Sums of squares for the XZ chain with second-neighbour bonds

Each site n ∈ ℤ has a spin ½, with Pauli matrices Xₙ, Yₙ, Zₙ, and

H = Σₙ [−XₙXₙ₊₁ − 1.5 ZₙZₙ₊₁ + 2 (XₙXₙ₊₂ + ZₙZₙ₊₂)].

Bound the ground-state energy per site, e, by writing H as a constant plus squares.

Bounds are rounded outwards (lower ones down, upper ones up), but values after ≈ are rounded to the nearest. Gaps come from the printed numbers.

Term by term, e ≥ −6.5. Anticommuting terms do better: (−X₁X₂ − 1.5Z₂Z₃)² = 3.25 and (2X₁X₃ + 2Z₃Z₅)² = 8, so e ≥ −√3.25 − √8 ≥ −4.632.

A square A†A has a nonnegative mean, and a Pauli string's lies in [−1, 1]. Write ≃ for equality once summed over translates.
A = 1 − Z₁Z₂ − Z₂Z₃ + Z₁Z₃ has A†A = 4 − 4Z₁Z₂ − 4Z₂Z₃ + 4Z₁Z₃ ≃ 4 − 8Z₁Z₂ + 4Z₁Z₃.
B = 10 − 3Z₂Z₃ − 2X₃X₄ + 7Z₁Z₃ + 7X₃X₅ has B†B = 211 − 42Z₁Z₂ − 60Z₂Z₃ − 40X₃X₄ − 28X₄X₅ + 140Z₁Z₃ + 140X₃X₅ ≃ 211 − 68X₁X₂ − 102Z₁Z₂ + 140X₁X₃ + 140Z₁Z₃.
The summand of H is then ≃ (3/356) A†A + (5/356) B†B − 1067/356 − (4/89) X₁X₂ + (3/89) X₁X₃, so e ≥ −1067/356 − 4/89 − 3/89 = −1095/356 ≈ −3.0758.

Matrix-product states of bond dimension χ give e ≤ −2.317 (χ = 2), −2.556 (χ = 4), −2.586 (χ = 8), −2.597 (χ = 16) and −2.599 (χ = 32). From its unrounded means, the best has ⟨A†A⟩ = 1.2 and ⟨B†B⟩ = 29.25. With their weights these contribute 0.010 + 0.411 = 0.421 to its excess of about 0.477 over −1095/356, and the leftover strings the rest. The best product state found has −2.098, which puts the correlation energy at about 0.501. Gaps to −2.599 below are fractions of that.

A semidefinite program finds the best squares built from all strings, of limited length, in a window of sites, with leftover terms of H bounded by their size:

most factors | most sites spanned | window | strings | e ≥ | gap | time
1 | 1 | 4 | 13 | −4.204 | 320% | 0.02 s
1 | 1 | 12 | 37 | −4.204 | 320% | 0.02 s
2 | 2 | 4 | 40 | −4.00001 | 280% | 0.02 s
2 | 2 | 10 | 112 | −4.00001 | 280% | 0.06 s
2 | 3 | 6 | 100 | −2.967 | 73% | 0.06 s
3 | 3 | 4 | 112 | −4.00001 | 280% | 0.04 s
3 | 3 | 6 | 208 | −2.910 | 62% | 0.2 s
2 | 3 | 10 | 184 | −2.881 | 56% | 0.2 s
3 | 3 | 8 | 304 | −2.862 | 52% | 0.7 s
3 | 3 | 12 | 496 | −2.778 | 36% | 5 s
3 | 4 | 6 | 397 | −2.879 | 56% | 0.6 s
4 | 4 | 6 | 640 | −2.879 | 56% | 2 s

So −2.778 ≤ e ≤ −2.599. The lower bound comes from the row (3, 3, 12), by a separate certificate that is not printed.

uncertified mean | best row's optimum | trial state
XₙXₙ₊₁ | 0.047 | 0.034
ZₙZₙ₊₁ | 0.075 | 0.060
XₙXₙ₊₂ | −0.678 | −0.650
ZₙZₙ₊₂ | −0.631 | −0.588